Symmetry sectors of the spin-1/2 XXZ model on a wheel with five spokes

The bonds ⟨ij⟩ are 1–2, 1–5, 1–6, 2–3, 2–6, 3–4, 3–6, 4–5, 4–6, 5–6. H = Σ J [SᵢˣSⱼˣ + SᵢʸSⱼʸ + Δ SᵢᶻSⱼᶻ], in the sector whose total Sᶻ is N below its maximum. Enclose the lowest eigenvalue E₀, and find its symmetry, for
  (a) N = 3; J = 4; Δ = 1
  (b) N = 3; J = 4; Δ = −2

Bounds are rounded outwards (lower ones down, upper ones up), and the distance from E₀ to the levels of any other sector is rounded down.

(a) Split the 20 states by their signs under the site swap (1 2)(3 5) and ↑ ↔ ↓. In a sector, the amplitudes of a few configurations fix the rest, and each row below gives Hψ at one of them.

Sector (+ +), on ↓↓↓↑↑↑, ↓↓↑↓↑↑, ↓↓↑↑↑↓, ↓↑↓↓↑↑, ↓↑↓↑↓↑, ↓↑↑↓↓↑: [[0, 2, 2, 2, 2, 2], [4, −4, 2, 4, 4, 0], [4, 2, 0, 4, 0, 0], [2, 2, 2, −2, 4, 2], [2, 2, 0, 4, −2, 4], [2, 0, 0, 2, 4, 2]]. Its characteristic polynomial is x⁶ + 6x⁵ − 88x⁴ − 712x³ − 560x² + 4160x + 6400 = (x − 10)(x + 2)(x² + 4x − 16)(x² + 10x + 20). The factor x² + 10x + 20 first vanishes at −5 − √5 ≈ −7.24 and x² + 4x − 16 first vanishes at −2 − 2√5 ≈ −6.47. The lowest root is −5 − √5 ≈ −7.2361.

Sector (+ −), on ↓↓↓↑↑↑, ↓↓↑↓↑↑, ↓↓↑↑↑↓, ↓↑↓↓↑↑, ↓↑↓↑↓↑, ↓↑↑↓↓↑: [[0, 2, 2, −2, 2, −2], [4, −4, 2, 4, −4, 0], [4, 2, 0, −4, 0, 0], [−2, 2, −2, −6, 0, 2], [2, −2, 0, 0, −2, 0], [−2, 0, 0, 2, 0, −2]]. Its polynomial is x⁶ + 14x⁵ + 8x⁴ − 392x³ − 944x² − 64x + 768 = (x + 2)(x + 6)(x² − 6x + 4)(x² + 12x + 16). The factor x² + 12x + 16 first vanishes at −6 − 2√5 ≈ −10.47 and x² − 6x + 4 first vanishes at 3 − √5 ≈ 0.76. The lowest root is −6 − 2√5 ≈ −10.4721.

Sector (− +), on ↓↓↓↑↑↑, ↓↑↓↓↑↑, ↓↑↓↑↓↑, ↓↑↑↓↓↑: [[0, −2, −2, 2], [−2, −6, 0, −2], [−2, 0, −6, 0], [2, −2, 0, −2]]. Each diagonal entry, less the sizes of the rest of its row, gives the start of a Gershgorin disc: −6, −10, −8, −6. So no level is below −10.

Sector (− −), on ↓↓↓↑↑↑, ↓↑↓↓↑↑, ↓↑↓↑↓↑, ↓↑↑↓↓↑: [[0, 2, −2, −2], [2, −2, 4, −2], [−2, 4, −6, 4], [−2, −2, 4, 2]]. Its polynomial is x⁴ + 6x³ − 52x² − 48x + 64 = (x² − 6x + 4)(x² + 12x + 16). The factor x² + 12x + 16 first vanishes at −6 − 2√5 ≈ −10.47 and x² − 6x + 4 first vanishes at 3 − √5 ≈ 0.76. The lowest root is −6 − 2√5 ≈ −10.4721.

So E₀ = −6 − 2√5 ≈ −10.4721, in sectors (+ −) and (− −). Every level of the other sectors is at least 0.47 higher. A bound from the fully symmetric sector alone would have been false.

(b) Split the 20 states by their signs under the site swap (1 2)(3 5) and ↑ ↔ ↓.

Sector (+ +), on ↓↓↓↑↑↑, ↓↓↑↓↑↑, ↓↓↑↑↑↓, ↓↑↓↓↑↑, ↓↑↓↑↓↑, ↓↑↑↓↓↑: [[0, 2, 2, 2, 2, 2], [4, 8, 2, 4, 4, 0], [4, 2, 0, 4, 0, 0], [2, 2, 2, 10, 4, 2], [2, 2, 0, 4, 10, 4], [2, 0, 0, 2, 4, 2]]. Its polynomial is x⁶ − 30x⁵ + 224x⁴ − 40x³ − 3248x² + 3200x + 1792 = (x² − 20x + 28)(x⁴ − 10x³ − 4x² + 160x + 64). At x = −3.4 − u, x⁴ − 10x³ − 4x² + 160x + 64 is u⁴ + 23.6u³ + 167.36u² + 316.816u + 0.4336, which has no zero for u ≥ 0, and at x = −3.39 it has the other sign, about −2.72. The factor x² − 20x + 28 first vanishes at 10 − 6√2 ≈ 1.51. So the lowest root lies between −3.4 and −3.39.

Sector (+ −), on ↓↓↓↑↑↑, ↓↓↑↓↑↑, ↓↓↑↑↑↓, ↓↑↓↓↑↑, ↓↑↓↑↓↑, ↓↑↑↓↓↑: [[0, 2, 2, −2, 2, −2], [4, 8, 2, 4, −4, 0], [4, 2, 0, −4, 0, 0], [−2, 2, −2, 6, 0, 2], [2, −2, 0, 0, 10, 0], [−2, 0, 0, 2, 0, −2]]. Its polynomial is x⁶ − 22x⁵ + 80x⁴ + 760x³ − 2480x² − 11392x − 9216 = (x² − 4x − 36)(x⁴ − 18x³ + 44x² + 288x + 256). At x = −2 − u, x⁴ − 18x³ + 44x² + 288x + 256 is u⁴ + 26u³ + 176u² + 136u + 16. The lowest root is 2 − 2√10 ≈ −4.3246.

Sector (− +), on ↓↓↓↑↑↑, ↓↑↓↓↑↑, ↓↑↓↑↓↑, ↓↑↑↓↓↑: [[0, −2, −2, 2], [−2, 6, 0, −2], [−2, 0, 6, 0], [2, −2, 0, −2]]. Its polynomial is x⁴ − 10x³ − 4x² + 160x + 64. At x = −3.4 − u, it is u⁴ + 23.6u³ + 167.36u² + 316.816u + 0.4336, and at x = −3.39 it is about −2.72. So the lowest root lies between −3.4 and −3.39.

Sector (− −), on ↓↓↓↑↑↑, ↓↑↓↓↑↑, ↓↑↓↑↓↑, ↓↑↑↓↓↑: [[0, 2, −2, −2], [2, 10, 4, −2], [−2, 4, 6, 4], [−2, −2, 4, 2]]. Its polynomial is x⁴ − 18x³ + 44x² + 288x + 256. At x = −1.9 − u, it is u⁴ + 25.6u³ + 168.26u² + 101.576u + 4.1341, and at x = −1.8 it is −4.3664. So the lowest root lies between −1.9 and −1.8.

So E₀ = 2 − 2√10 ≈ −4.3246, in sector (+ −). Every level of the other sectors is at least 0.92 higher. A bound from the fully symmetric sector alone would have been false.